Weighted cluster bounds for the t–J model on the kagome strip at n = 1/2

Spin-½ electrons move on an infinite one-dimensional lattice with sites A, B, C, D and E in each cell, and the operators c are projected so that no site is doubly occupied. Each cell's bonds, with the far end's cell offset in brackets, are of three types:
  α (spokes): A–B, A–C, A–D, A–E
  β (edges): B–D, C–E
  γ (edges): D–B(1), E–C(1)
Coordination numbers are 4 for A, and 3 for B, C, D and E.

  H = Σ_bonds [−t T_ij + J(S_i·S_j − (1/4) n_i n_j)],

with T_ij = Σ_σ (c†_iσ c_jσ + h.c.), n_i = n_i↑ + n_i↓ and S_i the spin at i. Here t = 1 and J = 1.5. There are n = 1/2 electrons per site, or 5/2 per cell, and e is the ground-state energy per site. How well do clusters of 2 to 10 sites bound e from below?

Bounds are rounded outwards (lower ones down, upper ones up), and levels are rounded down unless marked “about”. Unless stated otherwise, gaps and percentages come from the printed numbers.

Single bonds. Sharing each site's terms equally among its bonds writes H − μ Σ n_i, with μ = −2, as a sum of two-site operators h.
  α, 4 per cell (1 = A, 2 = B): h = −T_12 + 1.5 S_1·S_2 − 0.375 n_1 n_2 + 0.5 n_1 + (2/3) n_2. With N = 0 to 2 electrons the lowest levels are 0, 7/12 − (1/12)√145 ≥ −0.4202 and −1/3.
  β, 2 per cell (1 = B, 2 = D): h = −T_12 + 1.5 S_1·S_2 − 0.375 n_1 n_2 + (2/3)(n_1 + n_2). The levels are 0, −1/3 and −1/6.
  γ, 2 per cell (1 = D, 2 = B): the same h as β.
A cell has ⟨Σ n_i⟩ = 2.5, so e ≥ [4 × (−0.4202) + 2 × (−0.3334) + 2 × (−0.3334) − 2 × 2.5]/5 ≥ −1.6029.

Upper bounds come from trial states. Uncorrelated sites, filled at random, have energy −0.15. A Fermi sea with one fixed spin direction on each site in a tripled cell (a net spin of 0.18 per site, densities that differ by up to 0.63 on equivalent sites) gives e ≤ −0.8087. Matrix-product states of bond dimension 16, 40 and 100 give e ≤ −1.1456, −1.1582 and −1.1609. A gap is the distance from a lower bound to −1.1609, relative to the energy −0.15 + 1.1609 = 1.0109 gained over the uncorrelated sites.

Anderson's clusters. Averaging a ground state over the lattice's symmetries keeps its energy and gives equivalent terms equal means. The equivalent sites are B ~ C ~ D ~ E. So if a cluster operator h has the same total coefficient, for each type of term, as one cell of H − μ Σ n_i, then 5e − 2.5μ = ⟨h⟩, which is at least the lowest level λ of h over all sectors of particle number and Sᶻ. Each bound has its own best μ, and a cluster's means refer to a mixture of the lowest states of h with the right density. Several clusters (I, II, …) may share h, and then their λ add. In equal sharing, each of them counts once for every symmetric copy that it has per cell. The table gives the lower bound on e when each total is shared equally, and when the shares are optimized. Sites are named by position, so B1 is site B of cell 1.
row | sites | shape | bonds | largest sector | equal weights | optimized | gap | seconds
(a) | A0 B0 D0; A0 D0 B1 | triangle; path | 2α 1β; 1α 1γ | 6 | −1.5963 | −1.4745 | 31% | 0.1
(b) | A0 B0 D0; B0 D0 B1 | triangle; path | 2α 1β; 1β 1γ | 6 | −1.6211 | −1.4745 | 31% | <0.1
(c) | A0 B0 D0 B1 | triangle, one dangling site | 2α 1β 1γ | 12 | −1.5423 | −1.4679 | 30% | <0.1
(d) | A0 B0 D0 E0 B1 | triangle, two dangling sites | 3α 1β 1γ | 30 | −1.4068 | −1.3521 | 19% | 0.1
(e) | D0 A1 B1 D1 B2 | triangle, two dangling sites | 2α 1β 2γ | 30 | −1.5082 | −1.3825 | 22% | <0.1
(f) | A0 B0 C0 D0 E0 B1 | two triangles, one dangling site | 4α 2β 1γ | 90 | −1.3425 | −1.3057 | 14% | 0.2
(g) | A0 B0 C0 D0 E0 B1 C1 | two triangles, two dangling sites | 4α 2β 2γ | 210 | −1.3286 | −1.2896 | 13% | 0.2
(h) | A0 B0 C0 D0 E0 A1 B1 C1 | two triangles, 6-ring | 6α 2β 2γ | 560 | −1.2595 | −1.2267 | 6.5% | 0.6
(i) | D0 E0 A1 B1 C1 D1 E1 B2 | two triangles, three dangling sites | 4α 2β 3γ | 560 | −1.3557 | −1.2492 | 8.7% | 0.9
(j) | A0 B0 C0 D0 E0 A1 B1 C1 D1 | three triangles, 6-ring | 7α 3β 2γ | 1680 | −1.2553 | −1.2043 | 4.3% | 3
(k) | D0 E0 A1 B1 C1 D1 E1 B2 C2 | two triangles, four dangling sites | 4α 2β 4γ | 1680 | −1.3487 | −1.2436 | 8.2% | 0.8
(l) | A0 B0 C0 D0 E0 A1 B1 C1 D1 E1 | four triangles, 6-ring | 8α 4β 2γ | 4200 | −1.2416 | −1.1935 | 3.2% | 3
With equal weights (i) and (k) each lose to some smaller cluster. Optimized, (h) with 8 sites beats every equal-weight row.

Number the sites as listed, from 1. Row (a) has bonds α 12 13, β 23 in I and α 12, γ 23 in II. Its optimized weights, at μ = −2.44, round to
  h on I = −0.82(T_12 + T_13)/2 − 2 T_23 + 1.58(S_1·S_2 + S_1·S_3)/2 + 3 S_2·S_3 + 1.15(n_1 n_2 + n_1 n_3)/2 − 0.75 n_2 n_3 − 0.09 n_1 + 3.17(n_2 + n_3)/2.
  h on II = −3.18 T_12 − 2 T_23 + 4.42 S_1·S_2 + 3 S_2·S_3 − 2.65 n_1 n_2 − 0.75 n_2 n_3 + 2.53 n_1 + 5.01 n_2 + 1.58 n_3.
With 0, 1, 2, … electrons the lowest levels are about 0.00, −0.855, −0.852, 1.23 on I; 0.00, −0.419, −0.419, 1.91 on II. The proved minima give e ≥ [−0.8547 − 0.4194 − 2.44 × 2.5]/5 ≥ −1.4749. A separate certificate, not shown, has less rounded coefficients, and its own minima over all particle numbers give −1.4745.

Row (d) has bonds α 12 13 14, β 23, γ 35. Its optimized weights, at μ = −1.29, round to
  h = −0.61 T_12 − 1.93 T_13 − 1.46 T_14 − 2 T_23 − 2 T_35 + 0.7 S_1·S_2 + 2.72 S_1·S_3 + 2.58 S_1·S_4 + 3 S_2·S_3 + 3 S_3·S_5 − 0.32 n_1 n_2 − 0.69 n_1 n_3 − 0.49 n_1 n_4 − 0.75 n_2 n_3 − 0.75 n_3 n_5 + 1.29 n_1 + 0.82 n_2 + 3.12 n_3 + 0.63 n_4 + 0.59 n_5.
The levels are about 0.00, −2.06, −3.537, −3.533, −3.24, −1.68. The proved minimum gives e ≥ [−3.5375 − 1.29 × 2.5]/5 = −1.3525. A separate certificate with less rounded coefficients gives −1.3521.

Row (f) has bonds α 12 13 14 15, β 24 35, γ 46. Its optimized weights, at μ = −1.49, round to
  h = −0.65 T_12 − 1.74(T_13 + T_15)/2 − 1.61 T_14 − 2.14 T_24 + 0.14 T_35 − 2 T_46 + 0.92 S_1·S_2 + 2.83(S_1·S_3 + S_1·S_5)/2 + 2.25 S_1·S_4 + 3.11 S_2·S_4 − 0.11 S_3·S_5 + 3 S_4·S_6 − 0.34 n_1 n_2 − 0.63(n_1 n_3 + n_1 n_5)/2 − 0.53 n_1 n_4 − 0.75 n_2 n_4 − 0.75 n_4 n_6 + 1.49 n_1 + 1.31 n_2 + 0.41(n_3 + n_5)/2 + 3.24 n_4 + n_6.
The levels are about 0.00, −1.68, −2.806, −2.803, −2.800, −2.20, −0.21. The proved minimum gives e ≥ [−2.8059 − 1.49 × 2.5]/5 ≥ −1.3062. A separate certificate with less rounded coefficients gives −1.3057.

Row (h) has bonds α 12 13 14 15 67 68, β 24 35, γ 47 58. In its certificate, at μ = −1.56, h is the sum over rows of the coefficient times the average of the operators.
operators | equal share | mean at equal shares (uncertified) | optimized coefficient, rounded
T_ij on α bonds, total −4:
  T_12, T_13 | 1/3 | 0.53 | −0.72
  T_14, T_15 | 1/3 | 0.38 | −1.76
  T_67, T_68 | 1/3 | 0.56 | −1.52
S_i·S_j on α bonds, total 6:
  S_1·S_2, S_1·S_3 | 1/3 | −0.11 | 1.55
  S_1·S_4, S_1·S_5 | 1/3 | −0.16 | 3.31
  S_6·S_7, S_6·S_8 | 1/3 | −0.09 | 1.14
n_i n_j on α bonds, total −1.5:
  n_1 n_2, n_1 n_3 | 1/3 | 0.21 | 0.24
  n_1 n_4, n_1 n_5 | 1/3 | 0.37 | 0.19
  n_6 n_7, n_6 n_8 | 1/3 | 0.16 | −1.93
n_i on A, total 1.56:
  n_1 | 1/2 | 0.65 | 0.43
  n_6 | 1/2 | 0.58 | 1.13
n_i on B, C, D and E, total 6.24:
  n_2, n_3 | 1/3 | 0.41 | 1.09
  n_4, n_5 | 1/3 | 0.61 | 2.95
  n_7, n_8 | 1/3 | 0.39 | 2.2
The terms that leave no choice add −2(T_24 + T_35)/2 − 2(T_47 + T_58)/2 + 3(S_2·S_4 + S_3·S_5)/2 − 0.75(n_2 n_4 + n_3 n_5)/2 + 3(S_4·S_7 + S_5·S_8)/2 − 0.75(n_4 n_7 + n_5 n_8)/2.
The levels are about 0.00, −1.21, −2.12, −2.222, −2.233, −2.232, −1.95, −0.97, 0.89. The proved minimum gives e ≥ [−2.2335 − 1.56 × 2.5]/5 = −1.2267. Equal weights let ⟨n_4⟩ exceed ⟨n_7⟩ by 0.22, and the optimum brings both to about 0.49.

Reweighting (h) gains 0.0328, or 33% of its gap at equal weights. By the unrounded bounds of separate runs, reweighting only n_i gives 68% of that gain, only n_i n_j gives 57%, only T_ij gives 29% and only S_i·S_j gives 18%. Reweighting all but n_i gives 75%, all but n_i n_j gives 89%, all but T_ij gives 89% and all but S_i·S_j gives 85%.

The gap 0.0658 of (h) splits among the terms of H by the difference of their uncertified means:
term | coefficient per site | mean in the bound | in the best trial state | part of the gap
T_ij on α bonds | −0.8 | 0.480 | 0.537 | −0.046
T_ij on β bonds | −0.4 | 0.654 | 0.614 | 0.016
T_ij on γ bonds | −0.4 | 0.558 | 0.349 | 0.084
S_i·S_j on α bonds | 1.2 | −0.100 | −0.115 | −0.018
n_i n_j on α bonds | −0.3 | 0.220 | 0.233 | −0.004
S_i·S_j on β bonds | 0.6 | −0.113 | −0.099 | 0.008
n_i n_j on β bonds | −0.15 | 0.156 | 0.159 | −0.0005
S_i·S_j on γ bonds | 0.6 | −0.092 | −0.039 | 0.032
n_i n_j on γ bonds | −0.15 | 0.170 | 0.208 | −0.006

Result: −1.1935 ≤ e ≤ −1.1609, a gap of 3.2%. The lower bound comes from row (l), by a separate certificate that is not shown. The best mean-field energy found, −0.8087, is too high by 0.3522 to 0.3848.